A band-filling lower bound for the infinite-U Hubbard model on the body-centred cubic lattice at n = 1/2

Spin-½ electrons move on an infinite three-dimensional lattice, and the operators c are projected so that no site is doubly occupied. The bond vectors, in the lattice basis, are (1,0,0), (0,1,0), (0,0,1), (1,1,1). Each site has eight bonds.

  H = −Σ_bonds t T_ij,

with T_ij = Σ_σ (c†_iσ c_jσ + h.c.) and n_i = n_i↑ + n_i↓. Here t = 1. There are n = 1/2 electrons per site, and e is the ground-state energy per site. How well does Pauli's principle for the projected operators bound e?

Bounds are rounded outwards (lower ones down, upper ones up), and a tiny safety margin can shift even round values. Gaps and percentages come from the printed numbers.

All sites are equivalent, so a ground state averaged over lattice symmetries and spin rotations has ⟨n_iσ⟩ = 1/4. The projected operators obey {c_iσ, c†_jσ} = δ_ij (1 − n_i,−σ), so a level ε of the hopping matrix holds at most 3/4 of an electron of each spin. For any μ,
  e ≥ 0.5μ + 2 avg f(ε), with f = min(0, τ) and τ = (3/4)(ε − μ),
where avg is the mean over the levels.

The band is ε = −2 cos k₁ − 2 cos k₂ − 2 cos k₃ − 2 cos(k₁ + k₂ + k₃). Let w sum the products of t over the walks of j steps from the origin to each site. By j:
    1: 1 on (−1,−1,−1), (−1,0,0), (0,−1,0), (0,0,−1), (0,0,1), (0,1,0), (1,0,0), (1,1,1). Σw² = 8.
    2: 8 on (0,0,0); 4 on 6 sites; 2 on 12 sites; 1 on 8 sites. Σw² = 216.
    3: 27 on 8 sites; 9 on 24 sites; 3 on 24 sites; 1 on 8 sites. Σw² = 8000.
    4: 216 on (0,0,0); 144 on 6 sites; 96 on 12 sites; 64 on 8 sites; 36 on 6 sites; 24 on 24 sites; 16 on 24 sites; 6 on 12 sites; 4 on 24 sites; 1 on 8 sites. Σw² = 343000.
    5: 1000 on 8 sites; 500 on 24 sites; 250 on 24 sites; 125 on 8 sites; 100 on 24 sites; 50 on 48 sites; 25 on 24 sites; 10 on 24 sites; 5 on 24 sites; 1 on 8 sites. Σw² = 16003008.
    6: 8000 on (0,0,0); 6000 on 6 sites; 4500 on 12 sites; 3375 on 8 sites; 2400 on 6 sites; 1800 on 24 sites; 1350 on 24 sites; 720 on 12 sites; 540 on 24 sites; 400 on 6 sites; 300 on 24 sites; 225 on 24 sites; 216 on 8 sites; 120 on 24 sites; 90 on 48 sites; 36 on 24 sites; 20 on 12 sites; 15 on 24 sites; 6 on 24 sites; 1 on 8 sites. Σw² = 788889024.
The moment M_j = avg ε^j is (−1)^j w at the start, and M_2j = Σw². So M_2 = 8, M_4 = 216, M_6 = 8000 and M_8 = 343000, and odd ones vanish.

A site's |t| add up to 8, so x = ε/8 lies in [−1, 1], and any polynomial p(x) ≤ f there gives a bound. It suffices that p ≤ 0 and p ≤ τ, which exact root isolation confirms. The mean of x^j is M_j/8^j, shown rounded where it is long.
  μ = −1: τ = 0.75ε + 0.75, p = −3.998x² + 2x − 0.251, and −0.5 + 2(−0.251 − 3.998 × 0.125) gives e ≥ −2.0015.
  μ = −0.9: τ = 0.75ε + 0.675, p = 2.795x⁴ + 0.826x³ − 5.29x² + 1.836x − 0.169, and −0.45 + 2(−0.169 − 5.29 × 0.125 + 2.795 × 27/512) gives e ≥ −1.8158.
  μ = −0.9: τ = 0.75ε + 0.675, p = −6.919x⁶ − 3.733x⁵ + 10.146x⁴ + 4.189x³ − 6.819x² + 1.402x − 0.08, and −0.45 + 2(−0.08 − 6.819 × 0.125 + 10.146 × 27/512 − 6.919 × 0.030518) gives e ≥ −1.6670.
For the last, with each entry rounded from its exact value:
ε | τ | f | p
−8 | −5.325 | −5.325 | −5.530
−6 | −3.825 | −3.825 | −3.870
−4 | −2.325 | −2.325 | −2.367
−2 | −0.825 | −0.825 | −0.881
0 | 0.675 | 0 | −0.080
2 | 2.175 | 0 | −0.056
4 | 3.675 | 0 | −0.151
6 | 5.175 | 0 | −0.004
8 | 6.675 | 0 | −1.814

Upper bounds come from trial states. Uncorrelated sites, filled at random, have energy 0. A Fermi sea with one fixed spin direction on each site (a net spin of 0.25 per site) gives e ≤ −1.0312. Separate rods holding 7/12 of the bonds, in matrix-product states of bond dimension 50, give e ≤ −0.9274. A gap is the distance from a lower bound to −1.0312, relative to the energy 1.0312 gained over the uncorrelated sites.

Higher degrees use longer walks:
highest degree allowed | μ | lower bound | gap | seconds
2 | −1 | −2.0015 | 94% | 0.1
4 | −0.9 | −1.8158 | 76% | 0.1
6 | −0.9 | −1.6670 | 62% | 0.1
8 | −0.87 | −1.6190 | 57% | 0.1
12 | −0.98 | −1.5513 | 50% | 0.2
16 | −0.89 | −1.5229 | 48% | 0.3
24 | −0.78 | −1.5002 | 45% | 0.5

Without the projection, the degree-24 bound on the free band is −1.8168, a gap of 76%. The table's last row closes 40% of that.

Anderson's bound instead spreads one cell of H − μN over equivalent terms of an operator h on the sites 000 001 011 101 111 112, numbered from 1, and takes its lowest level over all particle numbers. Sites are named by position, so 100 is the site at (1,0,0). The best weights, at μ = 1.43, round to
  h = −4(T_12 + T_15 + T_23 + T_24 + T_26 + T_35 + T_45 + T_56)/8 − 0.72(n_1 + n_3 + n_4 + n_6)/4 − 0.71(n_2 + n_5)/2.
With 0, 1, 2, … electrons the lowest levels are about 0.00, −1.68, −2.760, −2.746, −2.761, −2.58, −1.43. The proved minimum gives e ≥ −2.7615 + 1.43 × 0.5 = −2.0465. A separate certificate, not shown, has less rounded coefficients, and its own minimum over all particle numbers gives −2.0459.
Below, n varies, and new upper bounds are from mean-field states.
n | no projection | degree 24 | cluster | upper bound
1/8 | −0.7495 | −0.7393 | −1.0001 | −0.6151
1/4 | −1.2444 | −1.1860 | −1.7556 | −0.8949
1/2 | −1.8168 | −1.5002 | −2.0459 | −1.0312
3/4 | −2.0562 | −1.3008 | −1.5325 | −0.8949
7/8 | −2.1044 | −0.9705 | −1.0001 | −0.6151
The cluster never beats the degree-24 bound here.

Result: −1.5002 ≤ e ≤ −1.0312, a gap of 45%. The lower bound comes from band filling at degree 24, by a separate certificate that is not shown.